Raising a lower bound a few operators at a time: 6 electrons in 5 orbitals of vinyl acetate with its O3–C4–C5–H10 dihedral at 180°

Vinyl acetate (C₄H₆O₂, SMILES C=COC(C)=O, with its heavy atoms numbered from the left), turned about its C4–C5 bond so that the dihedral O3–C4–C5–H10 is 180° (from 59°). Bond lengths in Å: C4–C5 1.50; C4–O6 1.20. We keep 6 electrons in 5 localized RHF/6-31G orbitals, and freeze the other 40. Filled in the mean field: 1 = σ(C4–C5), 2 = π(C4–O6), 3 = p(O6). Empty: 4 = π*(C4–O6), 5 = σ*(C4–C5).

Let a_p and b_p remove an up and a down electron from orbital p, and E_pq = a_p†a_q + b_p†b_q. Then H = Σ h_pq E_pq + ½ Σ (pq|rs) (E_pq E_rs − δ_qr E_ps) is defined by these rounded integrals, with h_pq = h_qp and (pq|rs) = (qp|rs) = (rs|pq). Any others are set to zero. That can drop small repulsion integrals, apart from their mean field, which we add to h. With that and the rounding, this H is only a model of the active space. Energies are in millihartree.
h11 = −2821, h22 = −2983, h33 = −3021, h44 = −2422, h55 = −1817, h13 = −120, h15 = −273, h24 = 221, h35 = 78
(11|11) = 709, (11|22) = 349, (11|33) = 305, (11|44) = 453, (11|55) = 638, (22|22) = 598, (22|33) = 591, (22|44) = 505, (22|55) = 348, (33|33) = 737, (33|44) = 464, (33|55) = 312, (44|44) = 546, (44|55) = 442, (55|55) = 625
(12|12) = 11, (13|13) = 4, (14|14) = 32, (15|15) = 153, (23|23) = 28, (24|24) = 146, (25|25) = 8, (34|34) = 12, (35|35) = 16, (45|45) = 27
(11|13) = −6, (11|15) = 30, (11|24) = 95, (11|35) = 35, (22|13) = 16, (22|15) = 73, (22|24) = −105, (22|35) = −36, (33|13) = 18, (33|15) = 53, (33|24) = −151, (33|35) = −63, (44|13) = 12, (44|15) = 108, (44|24) = 20, (44|35) = −9, (55|13) = −6, (55|15) = 9, (55|24) = 83, (55|35) = 34
(12|14) = 18, (12|25) = 9, (12|45) = 16, (13|15) = 16, (13|24) = −2, (14|25) = 15, (14|45) = 28, (15|24) = 34, (15|35) = −7, (23|25) = −3, (23|34) = −16, (23|45) = 4, (24|35) = 35, (25|34) = 3, (25|45) = 13, (34|45) = −2

E₀ is the lowest energy of this finite-basis H for 6 electrons with total spin 0. ⟨H⟩ is linear in the moments γ_pq = ⟨E_pq⟩ and Γ(pq|rs) = ⟨E_pq E_rs⟩ − δ_qr γ_ps, the spin-free one- and two-electron reduced density matrices (RDMs). As H is real, we can take the state to be real, with γ_pq = γ_qp and Γ(pq|rs) = Γ(rs|pq) = Γ(qp|sr). Minimizing ⟨H⟩ over all values of the moments that meet a chosen set of necessary conditions is a semidefinite program, and gives a lower bound (the variational 2-RDM method, or bootstrap).

Our operators are the excitations E_pq, the triplet excitations M_pq = √6 b_p†a_q, the singlet pairs S_pq = b_q a_p + b_p a_q, the triplet pairs T_pq = √6 a_q a_p, the hole pairs S† and T†, and c_p = √2 a_p and c†. The square roots only clear fractions. Averaging a state over all directions of its spin leaves γ and Γ unchanged, so we always do so, for trial states too. Then γ and Γ determine the averages of our operators' products. Normal ordering gives
⟨E_pq†E_rs⟩ = δ_pr γ_qs + Γ(qp|rs)
⟨M_pq†M_rs⟩ = 3δ_pr γ_qs − Γ(qp|rs) − 2Γ(qs|rp)
⟨S_pq†S_rs⟩ = Γ(pr|qs) + Γ(ps|qr)
⟨T_pq†T_rs⟩ = Γ(pr|qs) − Γ(ps|qr)
For holes, add 2δ_pq w_rs + 2δ_rs w_pq − δ_ps w_rq − δ_rq w_ps to each Γ(pq|rs), where w = δ − γ.

The N-representability conditions that we impose are:
- Sum rules, two for the number of electrons and one for the total spin: Σ γ_pp = 6, Σ_r Γ(pq|rr) = 5γ_pq and Σ_r Γ(pr|rq) = −γ_pq.
- Box bounds: 0 ≤ γ_pp ≤ 2, 0 ≤ Γ(pp|qq) ≤ 4, and any other γ is within ±1 and Γ within ±2.
- ⟨A†A⟩ ≥ 0 for each single operator A above.
- The square O†O has ⟨O†O⟩ ≥ 0 for every real combination O of the operators in a chosen basis, so that their moment matrix ⟨A†B⟩ is positive semidefinite. It has a block for each type of operator, and the constant 1 counts as type E. Complete blocks give the P (S, T), Q (S†, T†) and G (E, M) conditions.

This H is small enough to diagonalize, so we do that first. To make a trial state, we take the main kets of the exact lowest state, and optimize and round their amplitudes. This trial state, which we don't normalize, gives an upper bound. In its kets, pq creates the singlet pair a_p†b_q† + a_q†b_p†, and pp creates a_p†b_p†.
ψ = 200|11 22 33⟩ − 30|11 33 44⟩ − 16|22 33 55⟩ + 6|11 24 33⟩ − 4|11 24 35⟩ + 3|12 33 45⟩ − 3|22 33 44⟩ + 3|33 44 55⟩ − 2|11 22 44⟩ + 2|11 35 44⟩ − 2|13 22 55⟩ − |11 22 55⟩ − |15 24 33⟩ + |15 33 44⟩
Its energy is U ≈ −10751.623, and its correlation energy, counted from its first ket, is 40. The orbitals hold 1.99, 1.95, 2.00, 0.05 and 0.02 electrons, each rounded separately. By the gap we mean U minus the lower bound, and by a gain or loss a rise or fall of the lower bound. We also solve with complete blocks beforehand, and use that bound and E₀ to judge our progress and decide when to stop.

We start from an empty basis, and add 24 operators by a quick search that, after each solve, takes the candidate with the highest estimated gain per operator. That gives this basis:
Block M: M11, M15, M22, M24, M31, M33, M35, M51, M55
Block S†: S11†, S15†, S22†, S24†, S33†, S35†, S44†, S55†
Block T: T14, T25, T34, T45
Block T†: T23†, T25†, T34†
The bound is then −11144.

At each step we look for single operators or small groups that would rule out the current minimizer, and shortlist them, mainly by cheap estimates that use ψ. We try each candidate by solving again, and keep the one that raises the bound most per operator. Those that we show or work through are picked afterwards: the winner, and a sample that favours large gains and violations. Choices are made before rounding, and ties or very near ties are broken arbitrarily. Gains, losses and computed bounds follow from the rounded gaps, so a very small gain or loss shows as zero. Moments, matrix entries, weights and other diagnostics are each rounded from unrounded values, so they can disagree in the last digits, or show as zero when small. Numbers are computed in floating point unless they are called proved. Proved bounds are rounded outwards, and the windows between them come from the printed numbers, as do percentages. By the minimizer we mean the optimal moments, taken near their analytic centre if they aren't unique.

The dual solution is a certificate: it writes ⟨H⟩ as the bound plus nonnegative terms, such as weighted squares. A term's slack is its value in ψ, so the slacks add up to the gap and show where the bound, or ψ, falls short. In a tight certificate, an operator's square can therefore have a large weight only if the operator nearly annihilates ψ. A certificate's split into squares isn't unique, so squares that we quote in different places can come from different splits.

Step 1. The gap is 392. We try 22 candidates, and show 11.
Slack in each block or other part of the certificate, leaving out any that rounds to zero: box bounds 281, single operators 4, M 17, S† 81, T 7, T† 2.
(a) The minimizer has Γ(15|24) = −2 (−0.05 in ψ; coefficient 68 in ⟨H⟩, counting every term with this moment) and Γ(13|24) = 2 (0.00 in ψ; coefficient −4 in ⟨H⟩). For A = T45, B = T34 and C = T12,
⟨A†A⟩ = Γ(44|55) − Γ(45|54) = 0.45
⟨A†B⟩ = Γ(34|45) − Γ(35|44) = −0.58, ⟨B†B⟩ = Γ(33|44) − Γ(34|43) = 0.80
⟨A†C⟩ = Γ(14|25) − Γ(15|24) = 2.65, ⟨B†C⟩ = Γ(13|24) − Γ(14|23) = 2.65, ⟨C†C⟩ = Γ(11|22) − Γ(12|21) = 4.75
So O = A + 0.9B − 0.7C has ⟨O†O⟩ = −4.7, against 3.0 in ψ.
Adding T12 would constrain Γ(15|24) and Γ(13|24), whose box-bound terms have slack 103 + 8 = 111. It gains 68.
(b) The minimizer has Γ(25|34) = −2 (0.04 in ψ; coefficient 6 in ⟨H⟩), Γ(24|35) = −2 (−0.08 in ψ; coefficient 70 in ⟨H⟩), γ22 = 1.63, γ55 = 0.25, Γ(22|44) = 0.11, Γ(24|42) = −0.03, Γ(33|55) = 0.21 and Γ(35|53) = 0.21. For O = M35 − 0.7 M42,
⟨O†O⟩ = [3γ55 − 2Γ(33|55) − Γ(35|53)] + 0.49[3γ22 − 2Γ(22|44) − Γ(24|42)] + 1.4[Γ(24|35) + 2Γ(25|34)] = 0.12 + 2.30 − 8.40 = −5.98, against 2.9 in ψ.
Adding M42 would constrain Γ(24|35), Γ(15|24), Γ(25|34) and Γ(13|42), whose box-bound terms have slack 135 + 103 + 12 + 8 = 258. It gains 34.
Gains from other candidates: E35 and E42 → 74; M13 → 30; M25 and M43 → 56; M25, M43 and M52 → 73; M34 and M52 → 49; M53 → 17; S23† and S45† → 23; T12† → 27; T24† and T35† → 3.
We keep T12, which takes a triplet pair from σ(C4–C5) and π(C4–O6). The new certificate has T12 in the square of T45 − 0.27 T12 − 0.25 T14 − 0.09 T25 + …, with weight 66, and its cross terms with T12 supply 35 of the coefficient 68 of Γ(15|24) in ⟨H⟩.

Step 2. The gap is 324. We try 22 candidates.
Terms with most slack, taking at most one from each block: 70(2 + Γ(24|35)) has 135; the square of S22† + 0.84 S44† + 0.67 S11† + 0.41 S15† + … with weight 30 has 67; the square of M24 + 0.72 M33 − 0.32 M11 − 0.25 M55 + … with weight 84 has 31.
The off-diagonal moments that lower the minimizer's energy most, relative to ψ, are Γ(24|33) = 0.54 (0.10 in ψ; coefficient −302 in ⟨H⟩), Γ(24|35) = −2 (−0.08 in ψ; coefficient 70 in ⟨H⟩) and Γ(15|24) = −1.30 (−0.05 in ψ; coefficient 68 in ⟨H⟩).
As a check, we then solve for each operator not yet in block M, with these gains: M12 → 0; M13 → 32; M14 → 0; M21 → 0; M23 → 0; M25 → 0; M32 → 0; M34 → 0; M41 → 0; M42 → 44; M43 → 0; M44 → 0; M45 → 0; M52 → 0; M53 → 18; M54 → 0.
And for each not yet in block S†: S12† → 0; S13† → 32; S14† → 0; S23† → 0; S25† → 0; S34† → 0; S45† → 0.
And for each not yet in block T: T13 → 0; T15 → 0; T23 → 7; T24 → 0; T35 → 0.
And for each not yet in block T†: T12† → 22; T13† → 0; T14† → 21; T15† → 0; T24† → 0; T35† → 0; T45† → 1.
The best of these is also the best of our candidates. We keep M42, which moves an electron from π(C4–O6) to π*(C4–O6) and flips its spin. To see why M24 and M42 go together, note that M24|11 33 44⟩ = −M42|11 22 33⟩. These kets have amplitudes −30 and 200 in ψ, so they cancel in M24 − 0.15 M42. Its square averages to 0.0029 in ψ, against 0.13 for M24 alone. The new certificate has M42 in the square of M24 + 0.95 M33 + 0.37 M15 − 0.23 M42 + …, with weight 75, and its cross terms with M42 supply 105 of the coefficient 146 of Γ(24|24) in ⟨H⟩.

In tables, O combines the new operators, and perhaps some already in the basis, so that its square has a negative average at the minimizer.

Step 3. The gap is 280.4. We try 22 candidates, and show 7.
Slack by part: box bounds 146, single operators 5, M 18, S† 67, T 43, T† 1.
The minimizer has Γ(13|22) = 1.63 (0.00 in ψ; coefficient 32 in ⟨H⟩) and Γ(12|23) = −0.97 (0.00 in ψ; coefficient 0 in ⟨H⟩). For A = T12† and B = T23†,
⟨A†A⟩ = 6 − 3γ11 − 3γ22 + Γ(11|22) − Γ(12|21) = 0.01
⟨A†B⟩ = 3γ13 + Γ(12|23) − Γ(13|22) = −1.83, ⟨B†B⟩ = 6 − 3γ22 − 3γ33 + Γ(22|33) − Γ(23|32) = 0.27
So O = A + 0.9B has ⟨O†O⟩ = −3.1, against less than 0.01 in ψ.
Adding T12† gains 24.1.
Other candidates:
add | O | ⟨O†O⟩ | in ψ | gain
E35, E42 | E35 + 0.8 E42 | −1.8 | 1.1 | 71.8
M13 | M13 − 0.9 M15 | −2.5 | 0.08 | 36.5
S14†, S23†, S34† | S23† − 0.9 S14† − 0.5 S34† | −3.6 | 0.01 | 48.8
T15, T24, T35 | T24 + 0.8 T35 + 0.7 T15 | −11 | <0.1 | 8.4
T14† | T14† + 0.9 T23† | −4.4 | 0.04 | 32.9
T45† | T23† + 0.5 T45† | −1.6 | 1.3 | 95.4
We keep T45†, which puts a triplet pair into π*(C4–O6) and σ*(C4–C5).

Step 4. The gap is 185.0. We try 22 candidates, and show 6.
Slack by part: box bounds 17, single operators 5, M 27, S† 83, T 39, T† 14.
Terms with most slack: the square of S11† + 0.7 S35† + 0.69 S55† + 0.58 S24† + … with weight 32 has 65; the square of T45 − 0.38 T14 − 0.32 T12 + 0.15 T25 + … with weight 55 has 35.
Off the diagonal, the energy is lowered most by Γ(24|33) = 0.61 (0.10 in ψ; coefficient −302 in ⟨H⟩), Γ(22|35) = 1.24 (0.00 in ψ; coefficient −72 in ⟨H⟩) and Γ(15|24) = −1.26 (−0.05 in ψ; coefficient 68 in ⟨H⟩).
The minimizer has γ35 = 0.47 (−0.01 in ψ; coefficient 156 in ⟨H⟩) and Γ(11|33) = 3.46 (3.97 in ψ). For A = S15† and B = S13†,
⟨A†A⟩ = 2 − γ11 − γ55 + Γ(11|55) + Γ(15|51) = 0.01
⟨A†B⟩ = −γ35 + Γ(11|35) + Γ(13|51) = −0.40, ⟨B†B⟩ = 2 − γ11 − γ33 + Γ(11|33) + Γ(13|31) = 0.09
So O = A + 0.9B has ⟨O†O⟩ = −0.64, against 0.002 in ψ.
Adding S13† gains 25.9.
Other candidates:
add | O | ⟨O†O⟩ | in ψ | gain
M13 | M13 − 0.9 M15 | −1.8 | 0.08 | 29.8
M45, M54 | M45 − 0.9 M54 | −6.6 | 0.17 | 16.9
S44, S55 | S55 + 0.9 S44 | −4.6 | 0.11 | 21.3
T12† | T12† + 0.9 T34† | −2.9 | 0.01 | 29.9
T14† | T14† + 0.9 T23† | −4.1 | 0.04 | 24.7
We keep T12†, which puts a triplet pair into σ(C4–C5) and π(C4–O6). Since T12† puts an electron into the nearly full σ(C4–C5), it nearly annihilates ψ, and its square averages to only 0.0016 there. The new certificate has T12† in the square of T12† − 0.19 T45† + 0.13 T25† + 0.06 T23† + …, with weight 76, and its cross terms with T12† supply 28 of the coefficient 68 of Γ(15|24) in ⟨H⟩.

Step 5. The gap is 155.1. We try 22 candidates, and show 11.
(a) The minimizer has Γ(13|42) = 2 (0.00 in ψ; coefficient −4 in ⟨H⟩). For A = T14† and B = T23†,
⟨A†A⟩ = 6 − 3γ11 − 3γ44 + Γ(11|44) − Γ(14|41) = 0
⟨A†B⟩ = Γ(12|43) − Γ(13|42) = −2.49, ⟨B†B⟩ = 6 − 3γ22 − 3γ33 + Γ(22|33) − Γ(23|32) = 0.23
So O = A + B has ⟨O†O⟩ = −4.8, against 0.04 in ψ.
Adding T14† gains 19.3.
(b) The minimizer has Γ(13|42) = 2 (0.00 in ψ; coefficient −4 in ⟨H⟩), γ33 = 1.82, γ44 = 0.32, Γ(11|33) = 3.57, Γ(12|43) = −0.49, Γ(13|31) = −1.69, Γ(22|44) = 0.12 and Γ(24|42) = −0.03. For O = M13 + 0.7 M24,
⟨O†O⟩ = [3γ33 − 2Γ(11|33) − Γ(13|31)] + 0.49[3γ44 − 2Γ(22|44) − Γ(24|42)] − 1.4[2Γ(12|43) + Γ(13|42)] = 0.01 + 0.37 − 1.43 = −1.05, against 0.11 in ψ.
Adding M13 gains 19.4.
(c) The minimizer has Γ(45|45) = −1.59 (0.00 in ψ; coefficient 27 in ⟨H⟩), Γ(44|44) = 0.26 and Γ(55|55) = 0. For O = S55 + 0.9 S44,
⟨O†O⟩ = 2Γ(55|55) + 1.62Γ(44|44) + 3.6Γ(45|45) = 0.00 + 0.42 − 5.72 = −5.30, against 0.11 in ψ.
Adding S44 and S55 gains 26.0.
Gains from other candidates: E45 and E54 → 23.5; M45 and M54 → 23.4; S13† → 14.0; S14† and S23† → 11.8; S23† and S45† → 19.1; T23 → 16.0; T24 and T35 → 3.8; T15†, T24† and T35† → 9.2.
We keep M13, which moves an electron from p(O6) to σ(C4–C5) and flips its spin. Since M13 puts an electron into the nearly full σ(C4–C5), it nearly annihilates ψ, and its square averages to only 0.044 there. The new certificate has M13 in the square of M35 − 0.69 M13 + 0.5 M15 − 0.25 M24 + …, with weight 41, and its cross terms with M13 supply 57 of the coefficient 70 of Γ(11|35) in ⟨H⟩.

Step 6. The gap is 135.7. We try 22 candidates, and show 8.
Terms with most slack: the square of S11† + 0.51 S55† + 0.42 S24† + 0.39 S44† + … with weight 40 has 49; the square of T23† − 0.98 T12† + 0.44 T34† + 0.28 T45† + … with weight 69 has 27; the square of M35 + 0.72 M15 + 0.52 M31 − 0.34 M13 + … with weight 72 has 19.
(a) The minimizer has Γ(45|45) = −1.73 (0.00 in ψ; coefficient 27 in ⟨H⟩), γ44 = 0.17, γ55 = 0.16 and Γ(45|54) = −0.10. For O = E45 + E54,
⟨O†O⟩ = [γ55 + Γ(45|54)] + [γ44 + Γ(45|54)] + 2Γ(45|45) = 0.06 + 0.07 − 3.46 = −3.33, against 0.07 in ψ.
Adding E45 and E54 gains 26.0.
(b) The minimizer has Γ(44|44) = 0.11 and Γ(55|55) = 0. For O = S44 + S55,
⟨O†O⟩ = 2Γ(44|44) + 2Γ(55|55) + 4Γ(45|45) = 0.22 + 0.00 − 6.92 = −6.70, against 0.13 in ψ.
Adding S44 and S55 gains 28.4.
(c) The minimizer has Γ(13|42) = 2 (0.00 in ψ; coefficient −4 in ⟨H⟩) and Γ(12|43) = −0.97 (0.00 in ψ; coefficient 0 in ⟨H⟩). For A = T14† and B = T23†,
⟨A†A⟩ = 6 − 3γ11 − 3γ44 + Γ(11|44) − Γ(14|41) = 0
⟨A†B⟩ = Γ(12|43) − Γ(13|42) = −2.97, ⟨B†B⟩ = 6 − 3γ22 − 3γ33 + Γ(22|33) − Γ(23|32) = 0.16
So O = A + B has ⟨O†O⟩ = −5.8, against 0.04 in ψ.
Adding T14† gains 14.3.
Gains from other candidates: E12 and E34 → 7.7; M12, M45 and M54 → 40.3; M21, M45 and M54 → 34.1; M45 and M54 → 27.8; T24 and T35 → 3.9.
We keep T14†, which puts a triplet pair into σ(C4–C5) and π*(C4–O6).

Step 7. The gap is 121.4. We try 22 candidates, and show 8.
Slack by part: box bounds 9, single operators 2, M 24, S† 55, T† 31.
Off the diagonal, the energy is lowered most by Γ(12|54) = −1.99 (0.00 in ψ; coefficient 32 in ⟨H⟩), Γ(15|24) = −0.83 (−0.05 in ψ; coefficient 68 in ⟨H⟩) and Γ(24|35) = −0.81 (−0.08 in ψ; coefficient 70 in ⟨H⟩).
The minimizer has Γ(45|45) = −1.78 (0.00 in ψ; coefficient 27 in ⟨H⟩). For A = M45 and B = M54,
⟨A†A⟩ = 3γ55 − 2Γ(44|55) − Γ(45|54) = 0
⟨A†B⟩ = −3Γ(45|45) = 5.33, ⟨B†B⟩ = 3γ44 − 2Γ(44|55) − Γ(45|54) = 0.02
So O = A − B has ⟨O†O⟩ = −11, against 0.2 in ψ.
Adding M45 and M54 gains 31.0, though neither helps alone.
Other candidates:
add | O | ⟨O†O⟩ | in ψ | gain
E12, E45 | E12 + E45 | −3.9 | 0.03 | 3.9
E45, E54 | E45 + E54 | −3.5 | 0.07 | 29.3
S44, S55 | S44 + S55 | −7.0 | 0.13 | 30.9
S12†, S23†, S45† | S23† + 0.8 S12† + 0.6 S45† | −0.87 | 0.59 | 26.3
T15, T24, T35 | T24 + 0.7 T15 + 0.7 T35 | −11 | <0.1 | 7.9
T15†, T24† | T15† + T24† | −8.0 | <0.01 | 4.0
T15†, T24†, T35† | T24† + 0.7 T15† + 0.7 T35† | −11 | <0.1 | 14.1
We keep M45 and M54.

Step 8. The gap is 90.4. We try 22 candidates, and show 10.
Terms with most slack: the square of T23† − 0.96 T12† + 0.37 T34† + 0.3 T45† + … with weight 65 has 30; the square of M35 + 0.64 M15 + 0.37 M31 − 0.32 M13 + … with weight 72 has 18.
(a) The minimizer has Γ(25|43) = 2 (0.00 in ψ; coefficient 6 in ⟨H⟩) and Γ(14|52) = 2 (0.00 in ψ; coefficient 30 in ⟨H⟩). For A = T24†, B = T15† and C = T35†,
⟨A†A⟩ = 6 − 3γ22 − 3γ44 + Γ(22|44) − Γ(24|42) = 0
⟨A†B⟩ = Γ(12|54) − Γ(14|52) = −4.00, ⟨B†B⟩ = 6 − 3γ11 − 3γ55 + Γ(11|55) − Γ(15|51) = 0
⟨A†C⟩ = Γ(23|45) − Γ(25|43) = −4.00, ⟨B†C⟩ = −3γ13 + Γ(13|55) − Γ(15|53) = −0.32, ⟨C†C⟩ = 6 − 3γ33 − 3γ55 + Γ(33|55) − Γ(35|53) = 0
So O = A + 0.7B + 0.7C has ⟨O†O⟩ = −12, against less than 0.1 in ψ.
Adding T15†, T24† and T35† gains 16.9, though none of them helps alone.
(b) The minimizer has Γ(24|35) = −0.87 (−0.08 in ψ; coefficient 70 in ⟨H⟩) and Γ(15|24) = −0.88 (−0.05 in ψ; coefficient 68 in ⟨H⟩). For A = S23†, B = S12† and C = S45†,
⟨A†A⟩ = 2 − γ22 − γ33 + Γ(22|33) + Γ(23|32) = 0
⟨A†B⟩ = −γ13 + Γ(12|23) + Γ(13|22) = 0.01, ⟨B†B⟩ = 2 − γ11 − γ22 + Γ(11|22) + Γ(12|21) = 0.06
⟨A†C⟩ = Γ(24|35) + Γ(25|34) = −0.81, ⟨B†C⟩ = Γ(14|25) + Γ(15|24) = −0.73, ⟨C†C⟩ = 2 − γ44 − γ55 + Γ(44|55) + Γ(45|54) = 1.86
So O = A + 0.8B + 0.6C has ⟨O†O⟩ = −0.95, against 0.59 in ψ.
Adding S12†, S23† and S45† gains 31.0, though none of them helps alone.
Gains from other candidates: E12, E32 and E45 → 14.3; E15 and E42 → 14.9; M12 → 7.3; M21 → 5.7; M25 and M34 → 10.4; M43 → 2.0; T15, T24 and T35 → 7.9; T15† and T24† → 4.0.
We keep S12†, S23† and S45†.

Step 9. The gap is 59.4. We try 23 candidates, and show 12.
Slack by part: box bounds 9, single operators 1, M 6, S† 24, T 2, T† 17.
(a) The minimizer has Γ(14|52) = 2 (0.00 in ψ; coefficient 30 in ⟨H⟩) and Γ(12|54) = −2.00 (0.00 in ψ; coefficient 32 in ⟨H⟩). For A = T15† and B = T24†,
⟨A†A⟩ = 6 − 3γ11 − 3γ55 + Γ(11|55) − Γ(15|51) = 0.02
⟨A†B⟩ = Γ(12|54) − Γ(14|52) = −4.00, ⟨B†B⟩ = 6 − 3γ22 − 3γ44 + Γ(22|44) − Γ(24|42) = 0
So O = A + B has ⟨O†O⟩ = −8.0, against less than 0.01 in ψ.
Adding T15† and T24† gains 4.0, though neither helps alone.
(b) The minimizer has Γ(24|33) = 0.31 (0.10 in ψ; coefficient −302 in ⟨H⟩) and Γ(22|33) = 3.63 (3.90 in ψ). For A = S23† and B = S34†,
⟨A†A⟩ = 2 − γ22 − γ33 + Γ(22|33) + Γ(23|32) = 0.04
⟨A†B⟩ = −γ24 + Γ(23|34) + Γ(24|33) = 0.18, ⟨B†B⟩ = 2 − γ33 − γ44 + Γ(33|44) + Γ(34|43) = 0.03
So O = A − B has ⟨O†O⟩ = −0.29, against 0.001 in ψ.
Adding S34† gains 17.9.
(c) The minimizer has Γ(14|52) = 2 (0.00 in ψ; coefficient 30 in ⟨H⟩) and Γ(23|45) = −2 (0.00 in ψ; coefficient 8 in ⟨H⟩). For A = T24†, B = T15† and C = T35†,
⟨A†A⟩ = 6 − 3γ22 − 3γ44 + Γ(22|44) − Γ(24|42) = 0
⟨A†B⟩ = Γ(12|54) − Γ(14|52) = −4.00, ⟨B†B⟩ = 6 − 3γ11 − 3γ55 + Γ(11|55) − Γ(15|51) = 0.02
⟨A†C⟩ = Γ(23|45) − Γ(25|43) = −3.99, ⟨B†C⟩ = −3γ13 + Γ(13|55) − Γ(15|53) = −0.27, ⟨C†C⟩ = 6 − 3γ33 − 3γ55 + Γ(33|55) − Γ(35|53) = 0.03
So O = A + 0.7B + 0.7C has ⟨O†O⟩ = −11, against less than 0.1 in ψ.
Adding T15†, T24† and T35† gains 16.7, though none of them helps alone.
Gains from other candidates: E12, E32 and E45 → 8.8; M12 → 4.6; M14 → 0.9; M21 → 4.4; M23 → 3.8; M32 → 4.0; M34 → 0.8; M53 → 3.0; S13† → 10.1.
We keep S34†, which puts a singlet pair into p(O6) and π*(C4–O6).

Step 10. The gap is 41.5. We try 22 candidates, and show 11.
Terms with most slack: the square of T23† − 0.66 T12† − 0.49 T14† − 0.42 T34† + … with weight 54 has 8; the square of S12† + 0.75 S23† − 0.31 S34† + 0.2 S45† with weight 152 has 6; 2.0(2 − Γ(14|52)) has 4.0.
(a) The minimizer has Γ(14|52) = 2 (0.00 in ψ; coefficient 30 in ⟨H⟩), γ11 = 1.96, γ44 = 0.07, Γ(11|22) = 3.84, Γ(12|21) = −1.92, Γ(12|54) = −2.00, Γ(44|55) = 0.10 and Γ(45|54) = −0.03. For O = M21 + M54,
⟨O†O⟩ = [3γ11 − 2Γ(11|22) − Γ(12|21)] + [3γ44 − 2Γ(44|55) − Γ(45|54)] − 2[Γ(12|54) + 2Γ(14|52)] = 0.12 + 0.04 − 4.00 = −3.84, against 0.28 in ψ.
Adding M21 gains 4.2.
(b) The minimizer has Γ(14|52) = 2 (0.00 in ψ; coefficient 30 in ⟨H⟩) and Γ(23|45) = −2 (0.00 in ψ; coefficient 8 in ⟨H⟩). For A = T24, B = T15 and C = T35,
⟨A†A⟩ = Γ(22|44) − Γ(24|42) = 0.00
⟨A†B⟩ = Γ(12|54) − Γ(14|52) = −4.00, ⟨B†B⟩ = Γ(11|55) − Γ(15|51) = 0.04
⟨A†C⟩ = Γ(23|45) − Γ(25|43) = −4.00, ⟨B†C⟩ = Γ(13|55) − Γ(15|53) = −0.05, ⟨C†C⟩ = Γ(33|55) − Γ(35|53) = 0.12
So O = A + 0.7B + 0.7C has ⟨O†O⟩ = −11, against less than 0.1 in ψ.
Adding T15, T24 and T35 gains 8.0, though none of them helps alone.
(c) The minimizer has γ22 = 1.93 and γ55 = 0.06. For O = M12 + M45,
⟨O†O⟩ = [3γ22 − 2Γ(11|22) − Γ(12|21)] + [3γ55 − 2Γ(44|55) − Γ(45|54)] − 2[Γ(12|54) + 2Γ(14|52)] = 0.03 + 0.01 − 4.00 = −3.96, against 0.08 in ψ.
Adding M12 gains 4.2.
Gains from other candidates: E14, E25 and E34 → 8.1; E21, E23 and E54 → 7.9; M14 → 1.9; M25 → 0.6; M32 → 4.0; T15† and T24† → 4.0; T15†, T24† and T35† → 11.4; T24† and T35† → 4.0.
We keep M21, which moves an electron from σ(C4–C5) to π(C4–O6) and flips its spin.

Step 11. The gap is 37.3. We try 23 candidates, and show 8.
Slack by part: box bounds 4.0, single operators 0.2, M 6.0, S† 13.1, T 3.6, T† 10.4.
(a) The minimizer has Γ(23|45) = −2 (0.00 in ψ; coefficient 8 in ⟨H⟩) and Γ(25|43) = 2.00 (0.00 in ψ; coefficient 6 in ⟨H⟩). For A = T24† and B = T35†,
⟨A†A⟩ = 6 − 3γ22 − 3γ44 + Γ(22|44) − Γ(24|42) = 0
⟨A†B⟩ = Γ(23|45) − Γ(25|43) = −4.00, ⟨B†B⟩ = 6 − 3γ33 − 3γ55 + Γ(33|55) − Γ(35|53) = 0.00
So O = A + B has ⟨O†O⟩ = −8.0, against less than 0.01 in ψ.
Adding T24† and T35† gains 4.0, though neither helps alone.
(b) The minimizer has Γ(25|43) = 2.00 (0.00 in ψ; coefficient 6 in ⟨H⟩). For A = M32 and B = M45,
⟨A†A⟩ = 3γ22 − 2Γ(22|33) − Γ(23|32) = 0.01
⟨A†B⟩ = −Γ(23|45) − 2Γ(25|43) = −1.99, ⟨B†B⟩ = 3γ55 − 2Γ(44|55) − Γ(45|54) = 0.00
So O = A + B has ⟨O†O⟩ = −4.0, against 0.05 in ψ.
Adding M32 gains 4.0.
(c) The minimizer has Γ(25|43) = 2.00 (0.00 in ψ; coefficient 6 in ⟨H⟩), γ33 = 1.98, γ44 = 0.07, Γ(22|33) = 3.86, Γ(23|32) = −1.92, Γ(23|45) = −2, Γ(44|55) = 0.10 and Γ(45|54) = −0.04. For O = M23 + M54,
⟨O†O⟩ = [3γ33 − 2Γ(22|33) − Γ(23|32)] + [3γ44 − 2Γ(44|55) − Γ(45|54)] − 2[Γ(23|45) + 2Γ(25|43)] = 0.14 + 0.05 − 4.00 = −3.81, against 0.29 in ψ.
Adding M23 gains 4.1.
Gains from other candidates: E25 and E34 → 4.0; E32 and E45 → 4.0; M14 → 2.0; T24 and T35 → 4.0; T15† and T35† → 3.7.
We keep M23, which moves an electron from p(O6) to π(C4–O6) and flips its spin. The new certificate has M23 in the square of M45 − 0.18 M54 − 0.14 M21 − 0.14 M23, with weight 40, and its cross terms with M23 supply 22 of the coefficient 70 of Γ(24|53) in ⟨H⟩.

Step 12. The gap is 33.2. We try 22 candidates, and show 12.
(a) The minimizer has Γ(15|24) = −0.53 (−0.05 in ψ; coefficient 68 in ⟨H⟩) and Γ(14|25) = 0.24 (−0.02 in ψ; coefficient 30 in ⟨H⟩). For A = T45, B = T14, C = T12 and D = T23,
⟨A†A⟩ = Γ(44|55) − Γ(45|54) = 0.1396
⟨A†B⟩ = Γ(14|45) − Γ(15|44) = 0.0672, ⟨B†B⟩ = Γ(11|44) − Γ(14|41) = 0.088
⟨A†C⟩ = Γ(14|25) − Γ(15|24) = 0.775, ⟨B†C⟩ = Γ(11|24) − Γ(12|41) = 0.232, ⟨C†C⟩ = Γ(11|22) − Γ(12|21) = 5.79
⟨A†D⟩ = Γ(24|35) − Γ(25|34) = −0.426, ⟨B†D⟩ = Γ(12|43) − Γ(13|42) = 0.00, ⟨C†D⟩ = Γ(12|23) − Γ(13|22) = −0.11, ⟨D†D⟩ = Γ(22|33) − Γ(23|32) = 5.78
So O = A − 0.4B − 0.1C + 0.07D has ⟨O†O⟩ = −0.0084, against 0.10 in ψ.
Adding T23 gains 0.5.
(b) The minimizer has Γ(11|33) = 3.89 (3.97 in ψ) and γ13 = 0.017 (0.001 in ψ; coefficient −240 in ⟨H⟩). For A = S13†, B = S11† and C = S55†,
⟨A†A⟩ = 2 − γ11 − γ33 + Γ(11|33) + Γ(13|31) = 0
⟨A†B⟩ = −2γ13 + 2Γ(11|13) = −0.029, ⟨B†B⟩ = 4 − 4γ11 + 2Γ(11|11) = 0.06
⟨A†C⟩ = 2Γ(15|35) = −0.09, ⟨B†C⟩ = 2Γ(15|15) = −0.47, ⟨C†C⟩ = 4 − 4γ55 + 2Γ(55|55) = 3.84
So O = A + 0.9B + 0.1C has ⟨O†O⟩ = −0.068, against 0.0064 in ψ.
Adding S13† gains 3.6.
Gains from other candidates: E15, E24 and E42 → 7.7; E24 and E51 → 1.3; M12 → 0.4; M14 → 2.1; M25 → 0.8; M34 → 0.7; M43 → 1.2; S35 and S44 → 0.4; S14† → 0.8; T15† and T35† → 3.8.
We keep S13†, which puts a singlet pair into σ(C4–C5) and p(O6).

Step 13. The gap is 29.58. We try 22 candidates, and show 10.
Terms with most slack: the square of T23† − 0.76 T12† − 0.33 T14† − 0.23 T34† + … with weight 69 has 8; the square of S12† + 0.75 S23† − 0.26 S34† + 0.18 S45† with weight 150 has 5.
(a) The minimizer has Γ(25|43) = 0.05 (0.00 in ψ; coefficient 6 in ⟨H⟩) and Γ(23|45) = −0.05 (0.00 in ψ; coefficient 8 in ⟨H⟩). For A = T24† and B = T35†,
⟨A†A⟩ = 6 − 3γ22 − 3γ44 + Γ(22|44) − Γ(24|42) = 0
⟨A†B⟩ = Γ(23|45) − Γ(25|43) = −0.10, ⟨B†B⟩ = 6 − 3γ33 − 3γ55 + Γ(33|55) − Γ(35|53) = 0
So O = A + B has ⟨O†O⟩ = −0.20, against 0.002 in ψ.
Adding T24† and T35† gains 0.04, though neither helps alone.
(b) The minimizer has Γ(15|24) = −0.52 (−0.05 in ψ; coefficient 68 in ⟨H⟩). For A = E15, B = E24, C = E42 and D = E51,
⟨A†A⟩ = γ55 + Γ(15|51) = 0.04
⟨A†B⟩ = Γ(15|42) = 0.00, ⟨B†B⟩ = γ44 + Γ(24|42) = 0.06
⟨A†C⟩ = Γ(15|24) = −0.52, ⟨B†C⟩ = Γ(24|24) = −0.31, ⟨C†C⟩ = γ22 + Γ(24|42) = 1.95
⟨A†D⟩ = Γ(15|15) = −0.23, ⟨B†D⟩ = Γ(15|24) = −0.52, ⟨C†D⟩ = Γ(15|42) = 0.00, ⟨D†D⟩ = γ11 + Γ(15|51) = 1.95
So O = A + B + 0.4C + 0.3D has ⟨O†O⟩ = −0.53, against 0.18 in ψ.
Adding E15, E24, E42 and E51 gains 9.89.
Gains from other candidates: E15, E24 and E42 → 6.47; E15, E42 and E51 → 7.03; M12 → 0.68; M14 → 2.19; M25 → 0.73; M43 → 0.55; S15, S22 and S44 → 2.57; S14† → 0.61.
We keep E15, E24, E42 and E51. Note that E15|22 33 55⟩ = E51|11 22 33⟩. These kets have amplitudes −16 and 200 in ψ, so they cancel in E15 + 0.08 E51. Its square averages to 0.0016 in ψ, against 0.014 for E15 alone. The new certificate has E51 in the square of E15 + 0.39 E24 + 0.13 E42 + 0.12 E51, with weight 101, and its cross terms with E51 supply 25 of the coefficient 153 of Γ(15|15) in ⟨H⟩.

Steps 14 to 20, showing only what we keep:
step | gap | add | O | ⟨O†O⟩ | in ψ | gain
14 | 19.69 | E35 | E35 + 0.7 E24 + 0.3 E42 | −0.083 | 0.053 | 5.12
15 | 14.57 | M14 | M45 − 0.9 M14 | −0.28 | 0.045 | 1.85
16 | 12.72 | M25 | M25 − 0.9 M54 | −0.37 | 0.12 | 1.49
17 | 11.23 | E22 | E35 + 0.9 E24 + 0.2 E42 − 0.1 E22 | −0.024 | 0.027 | 1.47
18 | 9.76 | E53 | E24 + 0.7 E35 + 0.2 E42 + 0.1 E53 − 0.05 E22 | −0.013 | 0.012 | 1.13
19 | 8.63 | M32 | M32 + M45 | −0.25 | 0.047 | 0.84
20 | 7.79 | E11, E44, E55 | E55 − 0.9 E44 + 0.7 E11 − 0.7 E22 | −0.050 | 0.010 | 3.15

With 28 operators added, the bound is −10756.26 and the gap is 4.64. We stop here to keep the program small.

Gains from completing one block: E → 1.73; M → 0.29; S → 1.18; S† → 0.13; T → 0.00; T† → 0.20.
Completing every block, which gives all of P, Q and G, would leave a gap of 1.977. Adding the T1 and T2 conditions as well, ⟨O†O + OO†⟩ ≥ 0 for every cubic O, would leave 0.269.

To see which of the first 18 choices still matter, we take each out of the final basis in turn:
operators | gain when added | loss if removed now
T12 | 68 | 0.00
M42 | 44 | 1.14
T45† | 95.4 | 1.07
T12† | 29.9 | 0.59
M13 | 19.4 | 0.26
T14† | 14.3 | 9.27
M45, M54 | 31.0 | 48.1
S12†, S23†, S45† | 31.0 | 4.78
S34† | 17.9 | 2.38
M21 | 4.2 | 0.06
M23 | 4.1 | 0.00
S13† | 3.6 | 0.35
E15, E24, E42, E51 | 9.89 | 21.50
E35 | 5.12 | 3.95
M14 | 1.85 | 1.24
M25 | 1.49 | 1.68
E22 | 1.47 | 2.54
E53 | 1.13 | 0.87

Call an orbital full if it holds over 1.5 electrons in ψ, empty if under 0.5, and otherwise half-full. This is what the bound loses when a whole class of operators is taken out of the basis, leaving aside the constant and any linear operators:
block | takes electrons from | puts them into | operators | loss
E | full | full | 2 | 3.51
E | empty | full | 3 | 21.50
E | full | empty | 3 | 21.28
E | empty | empty | 2 | 2.51
M | full | full | 8 | 18.16
M | empty | full | 5 | 12.92
M | full | empty | 2 | 1.84
M | empty | empty | 3 | 48.9
S† | – | full, full | 6 | 234.7
S† | – | empty, full | 4 | 122.9
S† | – | empty, empty | 3 | 111.8
T | full, full | – | 1 | 0.00
T | empty, full | – | 3 | 0.00
T | empty, empty | – | 1 | 0.00
T† | – | full, full | 2 | 12.69
T† | – | empty, full | 3 | 12.38
T† | – | empty, empty | 1 | 1.07

The sum-of-squares certificate for the conditions that we chose, rounded to rational numbers and verified in exact arithmetic, proves E₀ ≥ −10756.27. These are some of its main squares:
weight | operator | slack
210 | E15 + 0.21 E24 + 0.16 E44 − 0.15 E55 + … | 0.21
189 | S11† + 0.26 S15† + 0.11 S35† + 0.09 S55† + … | 0.53
181 | E24 + 0.52 E35 − 0.41 E22 + 0.4 E55 + … | 0.25
64 | M15 − 0.41 M35 + 0.23 M55 − 0.18 M22 + … | 0.30
55 | S22† − 0.25 S24† + 0.15 S44† − 0.15 S35† + … | 0.24
47 | M24 + 0.4 M22 + 0.37 M33 + 0.29 M55 + … | 0.15
Note that S11†|22 33 55⟩ = S55†|11 22 33⟩. These kets have amplitudes −16 and 200 in ψ, so they cancel in S11† + 0.08 S55†. Its square averages to 0.0010 in ψ, against 0.026 for S11† alone.

With the trial state, we have proved −10756.27 ≤ E₀ ≤ −10751.62, a window of 4.65, or 12% of ψ's correlation energy. Our earlier diagonalization gave E₀ ≈ −10751.89, so the lower bound is off by 4.38 and the upper by 0.27.